O(3) quantum rotors on the checkerboard lattice

Each site of the infinite checkerboard lattice (a square lattice with both diagonals in every second square) has a unit vector n with 3 components, whose squared angular momentum L² has levels l(l + 1). A site has 4 square bonds and 2 diagonal bonds.
H = ½ Σ L_i² − 0.2 Σ_square n_i·n_j − 0.2 Σ_diagonal n_i·n_j.
Bound the ground-state energy per site, e.

Bounds are rounded outwards (lower ones down, upper ones up). Gaps come from the printed bounds.

Write the coupling as −0.6n·γn, where the matrix γ has 1/6 on square bonds and 1/6 on diagonal bonds. Then −1 ≤ γ ≤ 1, and dropping L² gives e ≥ −0.6. Next give each bond the share |γ_ij| of its ends' kinetic energy. Its ground state is rotation invariant, and there it is |γ_ij| times the pendulum L² − 1.2 cos θ, with cos θ = n_i·n_j, which is tridiagonal on the zonal harmonics C_l, since cos θ C_l = ((l + 1)C_(l+1) + l C_(l−1))/(2l + 1). Its off-diagonal entries are negative, so putting any positive numbers in place of the C_l bounds it by the least ratio of a row's value to its C_l. Successive ratios C_l/C_(l−1) = 0.186, 0.0873, 1, 1, … give at least −0.2235. The shares add up to ½ per site, so e ≥ −0.112.

Completing a square gives L_i² ≥ div F_i − F_i² for any tangent field F_i. For a matrix B = b(γ), let F_i be the part of (Bn)_i tangent to the sphere, and s = n_i·(Bn)_i. Then L_i² ≥ 2(B_ii − s) + s² − (Bn)_i², and s² − 2s ≥ −1. What is left of H is a quadratic form in unit vectors, which its extreme eigenvalue bounds, so
e ≥ tr b − 1/2 − ½ max(b² + 1.2γ),
with the trace taken per site and the maximum over −1 ≤ γ ≤ 1. Closed walks, with steps u = 1/6 and v = 1/6, give tr γ² = 4u² + 2v² = 1/6, tr γ³ = 12u²v = 1/18, tr γ⁴ = 36u⁴ + 40u²v² + 6v⁴ = 41/648, tr γ⁵ = 240u⁴v + 100u²v³ = 85/1944 and tr γ⁶ = 400u⁶ + 1140u⁴v² + 264u²v⁴ + 20v⁶ = 19/486, while tr γ = 0.
b = 1.205 − 0.498γ has tr b = 1.205 and b² + 1.2γ = 1.452025 − 0.00018γ + 0.248004γ² ≤ 1.7003, so e ≥ −0.146.
b = 1.178 − 0.541γ − 0.196γ² has tr b ≈ 1.14533 and b² + 1.2γ = 1.387684 − 0.074596γ − 0.169095γ² + 0.212072γ³ + 0.038416γ⁴ ≤ 1.3945, so e ≥ −0.052.
b = 1.169 − 0.519γ − 0.164γ² − 0.078γ³ has tr b ≈ 1.13733 and b² + 1.2γ = 1.366561 − 0.013422γ − 0.114071γ² − 0.012132γ³ + 0.10786γ⁴ + 0.025584γ⁵ + 0.006084γ⁶ ≤ 1.367, so e ≥ −0.047.
The spherical model's b = √(1.2695 − 1.2γ) has tr b ≥ 1.0970 by Gauss quadrature, so e ≥ −0.038.

From above, independent rotors with |ψ|² = exp(κ cos θ) have ⟨cos θ⟩ = m(κ) = coth κ − 1/κ and energy ¼κm − 0.6m². No κ that was tried goes below 0. Let h = 1.2γn. The Jastrow state |ψ|² = exp(½β Σ n·h) has, by parts, the energy (¼β − ½)⟨n·h⟩. Take β = 0.92. Given the neighbours, n·h has the mean |h|m(β|h|). As m(x)/x falls, |h| ≤ 1.2, and ⟨h²⟩ ≥ 0.24 by Griffiths' inequality, ⟨n·h⟩ ≥ 0.2m(1.104) ≥ 0.06823, and e ≤ −0.018.

The table collects the lower bounds, by the degree of b. Gaps to −0.018 are relative to the best trial state's |e|, 0.018.
method | e ≥ | gap | seconds
single bonds | −0.112 | 522% | –
degree 1 | −0.146 | 711% | 0.01
degree 2 | −0.052 | 189% | 0.007
degree 3 | −0.047 | 161% | 0.02
degree 5 | −0.039 | 117% | 0.01
degree 8 | −0.038 | 111% | 0.06
square root | −0.038 | 111% | 0.2
So −0.038 ≤ e ≤ −0.018. Second-order perturbation theory gives −(2 × 0.04 + 0.04)/6 ≈ −0.020, which isn't excluded. Spin waves give −0.6 + 1.061 ≈ 0.46, above a trial state.

With the coupling scaled, and the better lower bound's gap relative to the size of the upper bound:
factor | e ≥ (bonds) | e ≥ (square root) | e ≤ | state | gap
1/8 | −0.001875 | −0.000481 | −0.000312 | Jastrow | 54%
1/4 | −0.00747 | −0.00198 | −0.00124 | Jastrow | 60%
1/2 | −0.0294 | −0.0084 | −0.0048 | Jastrow | 75%
2 | −0.381 | −0.200 | −0.077 | product | 160%
4 | −1.116 | −0.779 | −0.606 | product | 29%
16 | −6.762 | −5.857 | −5.601 | product | 4.6%